Quenched free energy of a disordered Ising chain in a field

Ising spins ± sit on an infinite chain. A step adds a spin, with weight x if it equals the last one, times u if it is + or v if it is −. Steps are independently of type A with (u, v) = (6, 4) or B with (u, v) = (4, 3), equally likely, and x = 3 throughout. Bound γ = lim ⟨ln Z⟩/N = −βf per step.

Bounds are rounded outwards (lower ones down, upper ones up), as are the least and greatest ratios below. Gaps come from the printed numbers.

The state is the last spin, + or −. From the old state (row) to the new (column), the transfer matrices are A = [18 4; 6 12] and B = [12 3; 4 9].

By Jensen, averaging Z itself bounds γ from above: (1/2)A + (1/2)B = [30 7; 10 21]/2 has the characteristic polynomial 2λ² − 51λ + 280 and top eigenvalue 35/2, so γ ≤ 2.8623. Multiplying each type's matrix by some c > 0 only adds ⟨ln c⟩ to γ, but can improve this annealed bound (Morita). Annealing shifts the types' frequencies to 0.592 and 0.408, and c = (2, 3) counters that. It gives [72 17; 24 51]/2, with eigenvalue (123 + √2073)/4 ≈ 42.1326, and subtracting (1/2) ln 2 + (1/2) ln 3 leaves γ ≤ 2.8450. Such weights on runs of 2, 3 and 4 steps give 2.8448155, 2.8448155 and 2.8448155. From below, ln Z is convex in the entries' logarithms, so each entry may be replaced by its geometric mean: [14.697 3.4641; 4.8990 10.392] has eigenvalue 17.1925, and γ ≥ 2.8444.

End the product of matrices with the column e = (4, 3), which doesn't change γ. A step M after the k steps W multiplies Z by a weighted mean of the ratios of WMe's components to We's, whatever came earlier. So the mean logarithms of the least and greatest ratio bound γ.
k = 0: Ae = (84, 60): 20 to 21; Be = (57, 43): 57/4 to 43/3. So (1/2) ln 20 + (1/2) ln(57/4) ≤ γ ≤ (1/2) ln 21 + (1/2) ln(43/3), or 2.826 ≤ γ ≤ 2.854.
k = 1: AAe = (1752, 1224): 102/5 to 146/7; ABe = (1198, 858): 599/42 to 143/10; BAe = (1188, 876): 876/43 to 396/19; BBe = (813, 615): 271/19 to 615/43. So (1/4) ln(102/5) + (1/4) ln(599/42) + (1/4) ln(876/43) + (1/4) ln(271/19) ≤ γ ≤ (1/4) ln(146/7) + (1/4) ln(143/10) + (1/4) ln(396/19) + (1/4) ln(615/43), or 2.836 ≤ γ ≤ 2.849.
k = 2: AAAe = (36432, 25200): 350/17 to 1518/73; AABe = (24996, 17484): 14.267 to 14.285; ABAe = (24888, 17640): 20.559 to 20.775; ABBe = (17094, 12258): 14.268 to 14.287; BAAe = (24696, 18024): 1502/73 to 686/33; BABe = (16950, 12514): 14.267 to 14.286; BBAe = (16884, 12636): 20.546 to 20.768; BBBe = (11601, 8787): 14.269 to 14.288. The unrounded ratios give 2.8408 ≤ γ ≤ 2.8467.
k = 3: AAAAe = (756576, 520992): 20.674 to 20.767; AAABe = (519864, 359784): 14.269 to 14.278; AABAe = (518544, 361008): 20.647 to 20.746; AABBe = (356724, 249660): 14.271 to 14.280; ABAAe = (516624, 364464): 20.661 to 20.758; ABABe = (355156, 251868): 14.270 to 14.279; ABBAe = (354456, 252936): 20.634 to 20.736; ABBBe = (243966, 175050): 14.272 to 14.281; BAAAe = (512784, 372528): 20.668 to 20.764; BAABe = (352404, 257340): 14.269 to 14.278; BABAe = (351576, 258312): 20.641 to 20.742; BABBe = (241902, 178698): 14.271 to 14.280; BBAAe = (350424, 261000): 20.655 to 20.755; BBABe = (240942, 180426): 14.270 to 14.279; BBBAe = (240516, 181260): 20.628 to 20.733; BBBBe = (165573, 125487): 14.272 to 14.281. The unrounded ratios give 2.8430 ≤ γ ≤ 2.8457.

Gaps are relative to the plain annealed bound's excess over the last row's midpoint, 0.0175.
k | sequences | γ ≥ | γ ≤ | gap | time
3 | 16 | 2.8430 | 2.8457 | 15% | <0.01 s
4 | 32 | 2.8439 | 2.8453 | 8.0% | <0.01 s
5 | 64 | 2.84443 | 2.84500 | 3.3% | <0.01 s
6 | 128 | 2.84463 | 2.84490 | 1.5% | <0.01 s
7 | 256 | 2.84473 | 2.84486 | 0.74% | <0.01 s
8 | 512 | 2.844778 | 2.844833 | 0.31% | <0.01 s
10 | 2,048 | 2.844807 | 2.844820 | 0.074% | 0.01 s
12 | 8,192 | 2.8448137 | 2.8448163 | 0.015% | 0.06 s
14 | 32,768 | 2.84481509 | 2.84481561 | 0.0030% | 0.2 s

The periodic chain AB = [232 90; 120 126] grows at 2.8446 per step, below γ. Long pure stretches, with eigenvalues 15 + √33 and (21 + √57)/2, give 2.8454, above γ.